Is there a complete gap above band 1 of a hexagonal lattice with plane group p6mm?

An atom in the infinite continuum has H = −∇² + V with

V = 1.5 [cos(3x − 2y) + cos(3x − y) + cos(2x − 3y) + cos(2x + y) + cos(x − 3y) + cos(x + 2y)].

The coordinates are the phases bᵢ·r of the cell's reciprocal basis, so ∇² = ∂x² + ∂x∂y + ∂y², with energies in units of ħ²b₁²/2m. Reciprocal vectors G = (h, j) have integer entries, and |G|² = h² + hj + j². Bound Δ = min E₂(k) − max E₁(k), over the whole Brillouin zone of the primitive cell.

Bounds are rounded outwards (lower ones down, upper ones up), and squared distances are rounded up. Percentages and bounds on Δ come from the printed numbers, unless marked “before rounding” or “by slope”.

Term by term V ≥ −(1.5×6) = −9, and subdividing the cell proves V ≥ v = −4.51. Treated as separate oscillators (uncertified), the wells give no gap above band 1, to the digits shown.

well at (in units of π) | per primitive cell | V | curvatures κ | quanta √(2κ) | lowest level
(2/3, 4/3) | 2 | −4.50 | 15.8, 15.8 | 5.62, 5.62 | 1.12
(0, 0.41) | 6 | −3.95 | 5.61, 22.0 | 3.35, 6.63 | 1.04
(0, 1) | 3 | −3.00 | 7.50, 13.5 | 3.87, 5.20 | 1.54

Symmetry and time reversal leave 1/12 of the zone, a triangle with corners Γ = (0, 0), M = (1/2, 0) and K = (1/3, 1/3), where |k|² ≤ 1/3. Plane waves up to a cutoff give upper bounds. On the rest H(k) ≥ d(G) = (|G| − |k|max)² − 4.51. If every d exceeds −0.2, subtracting Σ V|G⟩⟨G|V/(d + 0.2) over them (Schur) gives a lower matrix, whose levels below −0.2 are lower bounds at every k. Where a coarse search puts the edges, the two matrices give:

G² up to | waves | least d | E₁ at K | E₂ at M
3 | 13 | (√4 − 0.577)² − 4.51 ≈ −2.5 | ≤ −0.023, no lower bound | ≤ 0.251, no lower bound
4 | 19 | (√7 − 0.577)² − 4.51 ≈ −0.23 | ≤ −0.168, no lower bound | ≤ 0.178, no lower bound
13 | 55 | (√16 − 0.577)² − 4.51 ≈ 7.2 | [−0.756, −0.688] | [−0.516, −0.482]
27 | 97 | (√28 − 0.577)² − 4.51 ≈ 17.7 | [−0.7231, −0.7151] | [−0.5022, −0.4981]
49 | 187 | (√52 − 0.577)² − 4.51 ≈ 39.5 | [−0.720774, −0.720693] | [−0.500983, −0.500958]
81 | 301 | (√84 − 0.577)² − 4.51 ≈ 69.2 | [−0.720760, −0.720759] | [−0.500978, −0.500977]

With 301 waves, the symmetry points and corners show that Δ ≤ −0.5 + 0.721 = 0.221:

k | levels for V = 0 | E₁ | E₂
Γ | 0, 1 (×6) | [−0.835, −0.834] | [−0.255, −0.254]
M | 1/4 (×2) | [−0.736, −0.735] | [−0.501, −0.500]
K | 1/3 (×3) | [−0.721, −0.720] | [−0.435, −0.434]

In between, use that H(k) − |k|² is affine in k. Cut the domain into six cells and freeze the lowest state of each centre. Its energy is at least E₁ and convex in k, so the corners prove E₁ ≤ −0.689:

corners | top Ritz value there
Γ, (1/4, 0), (1/6, 1/6) | −0.822, −0.791, −0.775
(1/6, 1/6), (1/3, 1/12), (1/4, 1/4) | −0.777, −0.750, −0.731
(1/4, 0), M, (1/6, 1/6) | −0.787, −0.689, −0.773
(1/4, 1/4), (1/3, 1/12), K | −0.736, −0.737, −0.692
(1/3, 1/12), (5/12, 1/6), K | −0.731, −0.725, −0.698
(1/3, 1/12), M, (5/12, 1/6) | −0.740, −0.728, −0.721

For E₂, cut the domain afresh, and in each cell add to the lower matrix a large multiple of the projector on the centre's lowest state. That has rank one, so the least eigenvalue μ is still at most E₂. For any point c, μ − |k − c|² is concave in k, so its least value at the corners bounds the whole cell. With rounded entries this gives E₂ ≥ −0.515:

corners | μ there | c | squared distance to c | least difference
Γ, (1/4, 0), (1/6, 1/6) | −0.256, −0.389, −0.406 | (0.17, 0.15) | 0.077, 0.017, 0.001 | −0.407
(1/6, 1/6), (1/3, 1/12), K | −0.416, −0.463, −0.478 | (0.33, 0.24) | 0.045, 0.025, 0.010 | −0.488
(1/4, 0), (1/3, 1/12), (1/6, 1/6) | −0.388, −0.468, −0.402 | (1/3, 1/12) | 0.021, 0, 0.021 | −0.468
(1/4, 0), (3/8, 0), (1/3, 1/12) | −0.391, −0.467, −0.465 | (0.36, 0.03) | 0.017, 0.001, 0.003 | −0.468
(1/3, 1/12), M, K | −0.476, −0.505, −0.460 | (0.46, 0.08) | 0.016, 0.005, 0.049 | −0.510
(3/8, 0), M, (1/3, 1/12) | −0.468, −0.515, −0.465 | M | 0.016, 0, 0.021 | −0.515

Conversely, E₁ ≥ −0.720760 at K and E₂ ≤ −0.500977 at M, so Δ ≤ 0.219783. The slack is the distance to that, as a share of its size. Now bisect the worst cell repeatedly, each half keeping its parent's bound if that is better. Here the corner values and distances aren't rounded. For comparison, the last column uses only that √(E + 4.51) has slope at most 1 in k, with at least as many cells.

cells | max E₁ ≤ | min E₂ ≥ | Δ ≥ | slack | time | Δ ≥, by slope
1 + 1 | −0.632 | −0.546 | 0.086 | 61% | 67 ms | −2.417
6 + 6 | −0.689 | −0.515 | 0.174 | 21% | 0.6 s | −1.043
24 + 24 | −0.72055 | −0.50100 | 0.21955 | 0.11% | 2.4 s | −0.295
100 + 24 | −0.720759 | −0.500997 | 0.219762 | 0.0096% | 4.0 s | −0.003

So 0.219762 ≤ Δ ≤ 0.219783, and the gap is complete. Before rounding, the cutoff's uncertainty in the two levels behind the upper bound makes up 1.3% of this interval. Discarding the cells whose bounds rule them out puts the maximum within 0.0012 of K and the minimum within 0.019 of M, up to symmetry, so the gap is indirect.

The same proof at other depths gives:

V scaled by | max E₁ | min E₂ | Δ
0.25 | [0.250, 0.251] | [0.196, 0.198] | [−0.055, −0.052]
0.5 | [0.027, 0.028] | [0.048, 0.049] | [0.020, 0.022]
0.75 | [−0.306, −0.305] | [−0.188, −0.187] | [0.117, 0.119]
1 | [−0.720760, −0.720759] | [−0.500997, −0.500977] | [0.219762, 0.219783]

The gap opens between 0.25 and 0.5 times this depth.